Six s and d bosons between the U(5), O(6) and SU(3) limits: the lowest L = 2 level

In the interacting boson model of a nucleus, six bosons occupy one s and five d states. With n_d the number of d bosons, d̃_m = (−1)^m d_(−m) and T_k = [d† × d̃] coupled to rank k,
H = 20 n_d − Q·Q, Q = d†s + s†d̃ − 0.8 (√7/2) T₂,
in units of the quadrupole strength. Bound E, the lowest energy with angular momentum L = 2.

After allowing for any numerical error, bounds are rounded outwards (lower ones down, upper ones up), and gaps come from the printed numbers. In the pair matrices, diagonal elements are rounded down, and the others away from zero.

Q = 0.2 Q′ + 0.8 Q″ mixes generators of O(6) and SU(3), so Q·Q = 0.2 Q′·Q′ + 0.8 Q″·Q″ − 0.28 T₂·T₂. In the labels σ of O(6) and τ of O(5), Q′·Q′ = σ(σ + 4) − τ(τ + 3), while Q″·Q″ = C/2 − 3L(L + 1)/8 with the SU(3) Casimir C = λ² + μ² + λμ + 3λ + 3μ, and T₂·T₂ = [4n_d(n_d + 5) − 4τ(τ + 3) + L(L + 1)]/14. So at L = 2, H = f − 0.2 σ(σ + 4) − 0.4 C, with f = 20.4 n_d + 0.08 n_d² + 0.12 τ(τ + 3) + 1.92, and E is at least the sum of the parts' minima. This L allows τ = 1, 2, 4, 5 with n_d = τ, τ + 2, …, and f is least at n_d = 1, τ = 1. With σ ≤ 6 and C ≤ 12·15 (at λ = 12, μ = 0), E ≥ 22.88 − 12 − 72 ≥ −61.12. The first two parts both conserve τ, and together are tridiagonal in n_d, since σ(σ + 4) = 6·10 − P†P with P = d̃·d̃ − s². At τ = 1 the diagonal is (14.88, 56.32, 101.6) and the off-diagonal −0.2·(√280, √216), with no eigenvalue below 14.61. Next, τ = 2 has none below 34.44, τ = 4 none below 76.51 and τ = 5 none below 98.72. So E ≥ 14.61 − 72 ≥ −57.39.

H is also a sum over 15 pairs, once one-body terms are shared among 5 partners. On the pair states (s², d²) of spin 0, (sd, d²) of spin 2 and d² of spin 4, the pair Hamiltonian, rounded so that its lowest eigenvalues can only fall, is [−2, −4.4722; −4.4722, 4.912], [0.576, 2.9934; 2.9934, 7.632] and 6.512, with lowest eigenvalues ≥ −4.196, −0.5228 and 6.512. So E ≥ 15·(−4.196) ≥ −62.94. Fixing ⟨L·L⟩ = 6 gives −42.03. That optimum is no state, since its unrounded moments give ⟨|d†s − s†d̃|²⟩ ≈ −3.5 and ⟨T₃·T₃⟩ ≈ −0.91.

Squares of one-body operators can't be negative, so they can be subtracted from H first, as can any multiple of L·L − 6, which vanishes in this sector. The best choice, rounded, is O₁†·O₁ + 0.837 (L·L − 6), with O₁ = −0.36 d†s + 1.1 s†d̃ + 0.19 (√7/2) T₂. The pair matrices become [−1.9244, −2.7012; −2.7012, 12.6463], [−1.8175, 2.7303; 2.7303, 10.4978] and −2.4034, with lowest eigenvalues ≥ −2.4091, −2.3957 and −2.4034. So E ≥ 15·(−2.4091) ≥ −36.14. Unrounded, the bound is −36.10. Reoptimized, it falls to −39.78 without the squares of rank 2, while any other one kind can be left out to these digits.

The lowest L = 2 states of the three symmetry limits, and diagonalization (41 states), give upper bounds. The relaxations' moments are uncertified.
source | bound on E | ⟨n_d⟩ | ⟨n_d²⟩ | ⟨Q·Q⟩
U(5) vibrator | ≤ −17.11 | 1.00 | 1.00 | 37.12
O(6) γ-soft rotor | ≤ −12.89 | 2.43 | 7.43 | 61.46
SU(3) rotor | ≤ −2.85 | 3.73 | 15.38 | 77.40
diagonalization | ≤ −28.92 | 1.62 | 3.52 | 61.31
with squares (30 ms) | ≥ −36.10 | 0.92 | 3.24 | 54.45
pairs and L·L (30 ms) | ≥ −42.03 | 0.91 | 5.44 | 60.16
So −36.10 ≤ E ≤ −28.92, with the lower bound from the unrounded squares, which aren't printed. Relative to the quadrupole energy 61.31, the gaps are 53% for the separate Casimirs, 46% for the tridiagonal bound, 21% for pairs with ⟨L·L⟩ fixed and 12% with squares. Those last two fix only the mean of L·L, and mixing 1/26 of the true L = 12 level into the L = 0 one meets that at the energy (1/26)·97.68 + (25/26)·(−40.55) ≈ −35.23, which no positivity condition could exclude.

Two lower bounds and the upper bound, for even L up to 8:
L | tridiagonal | with squares | E ≤
0 | −78.31 | −41.11 | −40.55
2 | −57.39 | −36.10 | −28.92
4 | −33.08 | −24.33 | −12.40
6 | −5.40 | −5.71 | 8.81
8 | 25.63 | 19.94 | 34.37
E(2) − E(0) lies between 4.45 and 12.19, and the ratio [E(4) − E(0)]/[E(2) − E(0)] between 1.37 and 6.33.